Rydberg blockade on a 26-site patch of the honeycomb lattice, at detuning Δ = 2

26 atoms sit on a triangular grid of spacing 1 (dots are empty):
   .   1   2   .   3   .
 .   4   .   5   6   .   .
   .   7   8   .   9   .
10  11   .  12  13   .   .
   .  14  15   .  16  17
 .  18   .  19  20   .  21
   .  22  23   .  24  25
 .   .   .  26   .   .   .
A radius of 1.9 blockades 81 pairs. No such pair may be doubly excited. In units of half the Rabi frequency, H = −Σ σˣᵢ − Δk on the allowed configurations, where k counts excited atoms and Δ = 2. Bound the lowest energy E₀.

Bounds, including those on Hψ/ψ, ⟨k⟩ and the cliques' levels, are rounded outwards (lower ones down, upper ones up). Widths come from the printed bounds.

Keeping the blockade only inside the cliques {1,2,4}, {3,5,6,9}, {7,8,12}, {10}, {11,14,15,18}, {13,16,17,20}, {19,22,23,26}, {21,24,25} enlarges the space, which can only lower the energy. Each clique is then a superatom whose drive grows as √size, with lowest level −(2 + √(4 + 4×4))/2 > −3.237, −(2 + √(4 + 4×3))/2 = −3 and −(2 + √(4 + 4×1))/2 > −2.415, so E₀ ≥ −4×3.237 − 3×3 − 2.415 = −24.363.

Off-diagonal elements are ≤ 0, so E₀ ≥ min Hψ/ψ for any ψ > 0 (Barta). The N(k) configurations with k excitations leave at most F(k) atoms free to be excited. Take ψ = 0.94ᵏ. Then Hψ/ψ (last column) is lowest for an excited set that leaves the most free:
k | N | such a set | its free atoms | F | −k/0.94 − 2k − 0.94F ≥
0 | 1 | {} | {1…26} | 26 | −24.44
1 | 26 | {3} | {1,2,4,7,8,10…26} | 22 | −23.75
2 | 244 | {1,3} | {8,10…26} | 18 | −23.05
3 | 1054 | {1,3,10} | {8,12,13,15…26} | 15 | −23.3
4 | 2223 | {1,3,8,10} | {16…26} | 11 | −22.6
5 | 2261 | {10,18,20,21,26} | {1…6,8,9,12} | 9 | −23.78
6 | 1037 | {1,3,8,10,18,26} | {16,17,20,21,25} | 5 | −23.09
7 | 180 | {3,10,12,18,20,21,26} | {1,2,4} | 3 | −24.27
8 | 8 | {1,3,8,10,16,18,25,26} | {} | 0 | −24.52
So this ψ gives E₀ ≥ −24.52. From above, ψ = 1.6ᵏ weights the rows by N×2.56ᵏ ≈ 1, 66.6, 1599, 17,683, 95,477, 248,600, 291,890, 129,704, 14,757. The unrounded weights give ⟨k⟩ ≥ 5.574, so E₀ ≤ −(2 + 2/1.6)⟨k⟩ ≤ −18.11.

Now let ψ be any function of k. Barta gives E₀ ≥ −23.6 if every ratio r(k) = ψ(k+1)/ψ(k) has F(k)r(k) ≤ 23.6 − 2k − k/r(k−1). Rounding each down:
  r(0) = 23.6/26 → 0.907
  r(1) = (23.6 − 2 − 1/0.907)/22 → 0.931
  r(2) = (23.6 − 4 − 2/0.931)/18 → 0.969
  r(3) = (23.6 − 6 − 3/0.969)/15 → 0.966
  r(4) = (23.6 − 8 − 4/0.966)/11 → 1.041
  r(5) = (23.6 − 10 − 5/1.041)/9 → 0.977
  r(6) = (23.6 − 12 − 6/0.977)/5 → 1.091
  r(7) = (23.6 − 14 − 7/1.091)/3 → 1.061
and finally 23.6 − 16 − 8/1.061 ≈ 0.060 ≥ 0. This is a tridiagonal eigenproblem with squared off-diagonals (k+1)F(k) = 26, 44, 54, 60, 55, 54, 35, 24. Rayleigh's upper bound replaces F(k) by its mean (k+1)N(k+1)/N(k), giving 26, 2²×244/26 ≈ 37.5, 3²×1054/244 ≈ 38.9, 4²×2223/1054 ≈ 33.7, 5²×2261/2223 ≈ 25.4, 6²×1037/2261 ≈ 16.5, 7²×180/1037 ≈ 8.51, 8²×8/180 ≈ 2.84.

Barta's and Rayleigh's bounds, each optimized separately, with parameters counted after symmetry and widths relative to the 4.2439 that driving provably gains below −16:
  ψ(k), from the two tridiagonal eigenvalues (8 parameters): [−23.5902, −18.3545], 123%
  a factor per excited atom (26 parameters, 0.2 s): [−23.0560, −20.1968], 67%
  × a function of k (33 parameters, 0.3 s): [−21.9226, −20.1995], 41%
  × a factor per free atom (57 parameters, 2 s): [−20.5509, −20.2378], 7.4%
  eigenvector (all 7034 configurations): [−20.2440, −20.2439]

Elsewhere ψ(k) gives [−5.40, −4.91] at Δ = −4, [−13.67, −10.66] at Δ = 0 and [−161.19, −160.14] at Δ = 20. For large Δ the ends approach −8Δ − 24/Δ and −8Δ − 2.84/Δ.